Weighted clusters for the spin-1/2 ring-exchange model on a planar tiling (3.4³; 4³.6), J = (0.5, 0.6, 1), K = 0.1

Spins 1/2 sit on an infinite planar tiling with the polygons (3.4³; 4³.6) around its vertices. Its 2D cell has twelve sites (A1 to A6, B1 to B6), and B2(0,−1) is B2 shifted by (0,−1) cells. Each cell's 24 bonds form three symmetry classes:
class 1, J₁ = 0.5: A1–B2(0,−1), A1–B6, A2–B1, A2–B4, A3–B3, A3–B5(−1,1), A4–B1, A4–B4, A5–B2, A5–B6(0,1), A6–B3(1,−1), A6–B5 (making squares)
class 2, J₂ = 0.6: B1–B2, B1–B3, B2–B3, B4–B5, B4–B6, B5–B6 (making triangles)
class 3, J₃ = 1: A1–A2, A1–A6(−1,0), A2–A3, A3–A5(−1,0), A4–A5, A4–A6 (making hexagons)
H = Σ J Sᵢ·Sⱼ + K Σ R counts each bond once, with K = 0.1 and ħ = 1. Each cell has a term R on the rings A1–A2–B4–B6, A1–A6(−1,0)–B3(0,−1)–B2(0,−1), A2–A3–B3–B1, A3–A5(−1,0)–B6(−1,1)–B5(−1,1), A4–A5–B2–B1 and A4–A6–B5–B4. It is the cyclic permutation of the four spins plus its inverse. Bound the ground-state energy per site, e.

Bounds are rounded outwards (lower ones down, upper ones up). Unless stated otherwise, gaps and percentages come from the printed numbers.

Let c₁, c₂, c₃ be the means of ⟨S·S⟩ over each class and r that of ⟨R⟩ over the rings. Then e = 0.5 c₁ + 0.3 c₂ + 0.5 c₃ + 0.05 r. One bond has S·S = −3/4, 1/4 at total spin 0, 1, with levels −0.375, 0.125 in class 1; −0.45, 0.15 in class 2; −0.75, 0.25 in class 3. R lies between −2 and 2. Term by term, e ≥ −0.375 − (1/2) × 0.45 − (1/2) × 0.75 − (1/2) × 0.2 = −1.0750.

Any state bounds e from above. These repeat a unit along the given cell vectors, perhaps with commuting or disjoint gates on top, so that interval arithmetic can evaluate them on the infinite lattice.
optimized unit | repeated by | e ≤
24 unentangled spins | (1,0) (1,−2) | −0.2577
two 12-site clusters | (1,0) (1,−2) | −0.3490
two 12-site clusters joined by six 4-site gates | (1,0) (1,−2) | −0.3650

For Anderson's cluster bound, spread one cell's total couplings, 6 for c₁, 3.6 for c₂, 6 for c₃ and 0.6 for r, over the matching terms in a cluster, to make an operator W. Averaged over its symmetry copies, ⟨W⟩ = 12e in the ground state, so e ≥ λ/12 for its lowest eigenvalue λ. The weights can be tuned, and other terms added with weights that cancel over equivalent places, since neither changes that average. These are six of 48 clusters tried with tuned weights, each the best trade-off of bound and simplicity in its size range, except IV, picked as a weaker contrast:
I, a class-1 bond with four of its six neighbours: A1, B2(0,−1), B3(0,−1), B1(0,−1), A6(−1,0), A2
II, a class-1 bond with five of its six neighbours: A1, B2(0,−1), B3(0,−1), B1(0,−1), A6(−1,0), B6, A2
III, A1 with its four neighbours and six further sites: A1, B6, B2(0,−1), A2, A6(−1,0), B4, B3(0,−1), B5, B1(0,−1), A3, A4(−1,0)
IV, a class-2 triangle with its six neighbours and three further sites: B1, B2, B3, A2, A3, A4, A5, A1(0,1), A6(−1,1), B4, B6(0,1), B5(−1,1)
V, A1 with its four neighbours and eight further sites: A1, B6, B2(0,−1), A2, A6(−1,0), B4, B3(0,−1), B5, B1(0,−1), B1, B5(−1,0), A3, A4(−1,0)
VI, a class-1 square with its eight neighbours and four further sites: A1, B6, A5(0,−1), B2(0,−1), B4, B5, B1(0,−1), B3(0,−1), A2, A4(0,−1), A6(−1,0), A3(1,−1), A4, A6, A2(0,−1), A3(0,−1)

The table has certified lower bounds on e, with the number of free weights in brackets. The gap is from a row's best bound to the best trial state's energy, relative to 0.3775, that state's depth below the infinite-temperature energy 0.0125.
cluster | sites | bonds by class | equal weights | tuned weights | added pair terms | added four-site terms | gap | seconds
I | 6 | 2+3+2 | −0.5238 | −0.4684 (4) | −0.4665 (6) | −0.4653 (12) | 27% | 0.1
II | 7 | 3+3+2 | −0.4897 | −0.4488 (5) | −0.4384 (10) | −0.4354 (23) | 19% | 0.1
III | 11 | 4+6+4 | −0.4631 | −0.4306 (4) | −0.4232 (13) | −0.4180 (72) | 14% | 3
IV | 12 | 12+3+3 | −0.4965 | −0.4948 (1) | none free | none free | 34% | 0.3
V | 13 | 6+6+4 | −0.4460 | −0.4220 (5) | −0.4140 (21) | not run | 13% | 2
VI | 16 | 12+6+6 | −0.4658 | −0.4255 (5) | −0.4190 (13) | not run | 14% | 24
On V, tuned weights close 30% of the gap from −0.4460 and added pair terms 9.9%. The 11 sites of III beat the 12 of IV by 0.0768.

Number the sites of V from 1 to 13. Each row's terms share its weight evenly.
for | terms | equal weight | mean in a ground state of that W | tuned weight
c₁ | 1–2, 1–3 | 2 | −0.400 | 2.9
c₁ | 4–6, 5–7 | 2 | −0.159 | 2.1
c₁ | 4–10, 5–11 | 2 | −0.341 | 1
c₂ | 2–6, 3–7 | 1.2 | −0.160 | 1.6
c₂ | 2–8, 3–9 | 1.2 | 0.124 | 1.1
c₂ | 6–8, 7–9 | 1.2 | −0.664 | 0.9
c₃ | 1–4, 1–5 | 3 | −0.254 | 4.6
c₃ | 4–12, 5–13 | 3 | −0.530 | 1.4
r | 1–4–6–2, 1–5–7–3 | 0.6 | −0.599 | 0.6
Equal weights let c₂ be −0.664 on 6–8 but 0.124 on the equivalent 2–8. Tuning gives these two terms the weights 0.45 and 0.55, and both means become −0.226 in a mixture of the tuned W's lowest states. For total Sᶻ = 1/2, 3/2, 5/2, 7/2, 9/2, W's lowest levels are −5.0649, −5.0649, −5.0437, −4.3188, −3.5441, and no other sector goes below the least of them. With these rounded weights, interval Cholesky factorization proves W ≥ −5.0649, so e ≥ −0.4221. The table's −0.4220 comes from a separate certificate, with the weights tuned to seven decimals.

That optimum still tells apart operators that the lattice makes equivalent. Added terms equalize the sets (a), (b) and (c) in turn, each the best of up to four tried, using six of the 16 further free weights.
set | added terms | mean just before its turn | weight
(a) | S·S on 2–7, 3–6 | −0.127 | 0.03
(a) | S·S on 2–9, 3–8 | −0.132 | −0.06
(a) | S·S on 2–10, 3–11 | −0.249 | −0.14
(a) | S·S on 8–10, 9–11 | 0.086 | 0.17
(b) | S·S on 2–12, 3–13 | −0.310 | −0.44
(b) | S·S on 4–7, 5–6 | −0.178 | 0.44
(c) | S·S on 1–6, 1–7 | 0.193 | −0.25
(c) | S·S on 2–4, 3–5 | 0.197 | −0.23
(c) | S·S on 10–12, 11–13 | 0.235 | 0.48
The nine earlier weights are now 2.72, 1.92, 1.36, 1.51, 1.13, 0.96, 4.4, 1.6, 0.6. With this rounding, W ≥ −4.9829, so e ≥ −0.4153, a gain of 0.0068. With unrounded weights, the three steps bring 56.2%, 26.4% and 17.4% of the gain. The table's −0.4140 comes from a separate certificate, with all 21 free weights tuned to seven decimals.

The best lower bound is the table's entry for V with added pair terms, whose certificate isn't printed. So −0.4140 ≤ e ≤ −0.3650, which is 0.1073 to 0.1563 below the unentangled state's −0.2577. Diagonalizing 12 sites with periods (1,0) (0,1) gives an uncertified −0.3499, which the upper bound rules out for the infinite lattice.
uncertified mean | optimum of cluster V | best trial state | difference × coefficient in e
c₁ | −0.2806 | −0.2092 | 0.0357
c₂ | −0.2249 | −0.2093 | 0.0047
c₃ | −0.3634 | −0.3809 | −0.0088
r | −0.4904 | −0.1446 | 0.0173
The last column adds up to 0.0489, which differs from cluster V's gap of 0.0490 owing to rounding.

Retuning cluster V, without added terms, at other values of K gives these bounds, beside its uncertified means:
K | e ≥ | c₁ | c₂ | c₃ | r
−0.5 | −0.6795 | −0.26 | −0.21 | −0.26 | 1.43
−0.3 | −0.5457 | −0.31 | −0.22 | −0.28 | 1.22
−0.1 | −0.4431 | −0.35 | −0.23 | −0.32 | 0.77
0.3 | −0.5358 | −0.25 | −0.23 | −0.29 | −1.34
0.5 | −0.6751 | −0.24 | −0.23 | −0.25 | −1.43
0.9 | −0.9684 | −0.24 | −0.24 | −0.22 | −1.49
Used as a trial state at another K, the original ground state has energy e + (0.5 r)(K − 0.1), which can't be below that row's bound. Since e ≤ −0.3650, K = 0.9 gives r ≥ (−0.9684 + 0.3650)/0.4 ≥ −1.509 and K = −0.1 gives r ≤ (−0.4431 + 0.3650)/(−0.1) ≤ 0.781.